Sharing out the kinetic energy in H₅⁴⁺ as an uneven chain

Nuclei 1–5, each of charge 1, are fixed on the z axis at 0, 0.5, 1, 1.5 and 2.5. An electron in ℝ³, at distances r₁, …, r₅ from them, has H = −½Δ − 1/r₁ − … − 1/r₅ in atomic units. How well do fragments of fewer than 5 nuclei bound its ground energy E from below?

Bounds are rounded outwards (lower ones down, upper ones up). Gaps, and the percentages of them closed, come from the printed bounds.

The point group is C∞v, and no two sites are equivalent. The distances are
site | to 1 | to 2 | to 3 | to 4 | to 5
1 | 0 | 0.5 | 1 | 1.5 | 2.5
2 | 0.5 | 0 | 0.5 | 1 | 2
3 | 1 | 0.5 | 0 | 0.5 | 1.5
4 | 1.5 | 1 | 0.5 | 0 | 1
5 | 2.5 | 2 | 1.5 | 1 | 0

If H is an average of Hamiltonians with charges on fewer sites, E is at least the average of their ground energies, since H's ground state is a trial state for each of these fragments. Single atoms do best with charge 5 each and the weights 1/5, 1/5, 1/5, 1/5 and 1/5, which gives E ≥ −12.5. For more sites, a search with linear programs picks weights, and charges in steps of 0.5. Beyond pairs it skips some sets of sites, favouring the most spread out. Pairs are certified in spheroidal coordinates, larger fragments by Birman–Schwinger.

With nearest-neighbour pairs:
−½Δ − 3/r₁ − 1.5/r₂ (sites 0.5 apart) ≥ −7.429, weight 1/3
−½Δ − 1.5/r₂ − 3/r₃ (sites 0.5 apart) ≥ −7.429, weight 1/3
−½Δ − 3/r₄ − 3/r₅ (sites 1 apart) ≥ −8.199, weight 1/3
The charges add up: (1/3)(3) = 1 on {1}; (1/3)(1.5) + (1/3)(1.5) = 1 on {2}; (1/3)(3) = 1 on {3}; (1/3)(3) = 1 on {4}; (1/3)(3) = 1 on {5}. So E ≥ −(1/3)(7.429) − (1/3)(7.429) − (1/3)(8.199) ≥ −7.686.

With all pairs:
−½Δ − 2/r₁ − 2.5/r₃ (sites 1 apart) ≥ −5.388, weight 2/9
−½Δ − 2.5/r₁ − 2.5/r₄ (sites 1.5 apart) ≥ −5.124, weight 4/45
−½Δ − 3/r₁ − 3/r₄ ≥ −6.806, weight 1/9
−½Δ − 2.5/r₂ − 2.5/r₄ (sites 1 apart) ≥ −6.212, weight 8/45
−½Δ − 2.5/r₂ − 2.5/r₅ (sites 2 apart) ≥ −4.528, weight 2/9
−½Δ − 2.5/r₃ − 2.5/r₅ (sites 1.5 apart) ≥ −5.124, weight 8/45
The charges add up: (2/9)(2) + (4/45)(2.5) + (1/9)(3) = 1 on {1}; (8/45)(2.5) + (2/9)(2.5) = 1 on {2}; (2/9)(2.5) + (8/45)(2.5) = 1 on {3}; (4/45)(2.5) + (1/9)(3) + (8/45)(2.5) = 1 on {4}; (2/9)(2.5) + (8/45)(2.5) = 1 on {5}. So E ≥ −(2/9)(5.388) − (4/45)(5.124) − (1/9)(6.806) − (8/45)(6.212) − (2/9)(4.528) − (8/45)(5.124) ≥ −5.431.

With triples:
−½Δ − 0.5/r₁ − 2/r₂ − 2/r₄ (sites 0.5, 1.5, 1 apart) ≥ −4.992, weight 1/2
−½Δ − 1.5/r₁ − 2/r₃ − 2/r₅ (sites 1, 2.5, 1.5 apart) ≥ −4.889, weight 1/2
The charges add up: (1/2)(0.5) + (1/2)(1.5) = 1 on {1}; (1/2)(2) = 1 on {2}; (1/2)(2) = 1 on {3}; (1/2)(2) = 1 on {4}; (1/2)(2) = 1 on {5}. So E ≥ −(1/2)(4.992) − (1/2)(4.889) ≥ −4.941.

With quadruples:
−½Δ − 1/r₁ − 1/r₂ − 1.5/r₃ − 2/r₅ (sites 0.5, 1, 2.5, 0.5, 2, 1.5 apart) ≥ −5.034, weight 5/22
−½Δ − 0.5/r₁ − 2/r₂ − 2/r₄ (sites 0.5, 1.5, 1 apart) ≥ −4.992, weight 2/11
−½Δ − 0.5/r₁ − 1.5/r₂ − 1.5/r₄ − 0.5/r₅ (sites 0.5, 1.5, 2.5, 1, 2, 1 apart) ≥ −3.687, weight 1/11
−½Δ − 2/r₁ − 1.5/r₃ − 1/r₄ − 1/r₅ (sites 1, 1.5, 2.5, 0.5, 1.5, 1 apart) ≥ −5.294, weight 3/22
−½Δ − 2/r₁ − 1.5/r₃ − 1/r₄ − 1.5/r₅ ≥ −5.624, weight 2/11
−½Δ − 1.5/r₂ − 1/r₃ − 1/r₄ − 0.5/r₅ (sites 0.5, 1, 2, 0.5, 1.5, 1 apart) ≥ −4.213, weight 2/11
The charges add up: (5/22)(1) + (2/11)(0.5) + (1/11)(0.5) + (3/22)(2) + (2/11)(2) = 1 on {1}; (5/22)(1) + (2/11)(2) + (1/11)(1.5) + (2/11)(1.5) = 1 on {2}; (5/22)(1.5) + (3/22)(1.5) + (2/11)(1.5) + (2/11)(1) = 1 on {3}; (2/11)(2) + (1/11)(1.5) + (3/22)(1) + (2/11)(1) + (2/11)(1) = 1 on {4}; (5/22)(2) + (1/11)(0.5) + (3/22)(1) + (2/11)(1.5) + (2/11)(0.5) = 1 on {5}. So E ≥ −(5/22)(5.034) − (2/11)(4.992) − (1/11)(3.687) − (3/22)(5.294) − (2/11)(5.624) − (2/11)(4.213) ≥ −4.898.

All 5 nuclei together, with 20 Sturmian shells each, give −4.7986 ≤ E ≤ −4.7975 in 2.4 s. Gaps are measured from −4.7975.
fragments | site sets tried | lower | gap/(−E) | previous gap closed | added time
atoms | 5 | −12.5 | 161% | – | –
nearest-neighbour pairs | 4 | −7.686 | 60% | 62% | 0.5 s
all pairs | 10 | −5.431 | 13% | 78% | 0.4 s
triples | 7 | −4.941 | 3.0% | 77% | 7.3 s
quadruples | 4 | −4.898 | 2.1% | 30% | 8.8 s

By weight, the chosen pairs are 1.41 apart, against 1.20 over all 10 pairs. Searching again without one pair takes −5.431 to −5.638 for {3,5}, −5.590 for {1,4}, −5.590 for {2,5}, −5.568 for {1,3} and −5.568 for {2,4}. The pair bound lets each fragment choose its own state, with these uncertified moments:
state | ⟨−½Δ⟩ | ⟨1/r⟩ at 1 | ⟨1/r⟩ at 2 | ⟨1/r⟩ at 3 | ⟨1/r⟩ at 4 | ⟨1/r⟩ at 5
{1,3}, charges 2, 2.5 | 3.07 | 1.44 | – | 2.23 | – | –
{1,4}, charges 2.5, 2.5 | 2.76 | 1.58 | – | – | 1.58 | –
{1,4}, charges 3, 3 | 3.93 | 1.79 | – | – | 1.79 | –
{2,4}, charges 2.5, 2.5 | 3.26 | – | 1.89 | – | 1.89 | –
{2,5}, charges 2.5, 2.5 | 2.76 | – | 1.46 | – | – | 1.46
{3,5}, charges 2.5, 2.5 | 2.76 | – | – | 1.58 | – | 1.58
all 5 | 2.1 | 1.19 | 1.74 | 1.88 | 1.44 | 0.648
On average they pay 3.05 of kinetic energy for 8.48 of attraction, where the real state pays 2.1 for 6.9.

The nuclei repel by at least 11.23, so the −7.686 from nearest-neighbour pairs, unlike the atoms' bound, puts this geometry above −0.5, the energy of hydrogen and 4 distant bare nuclei.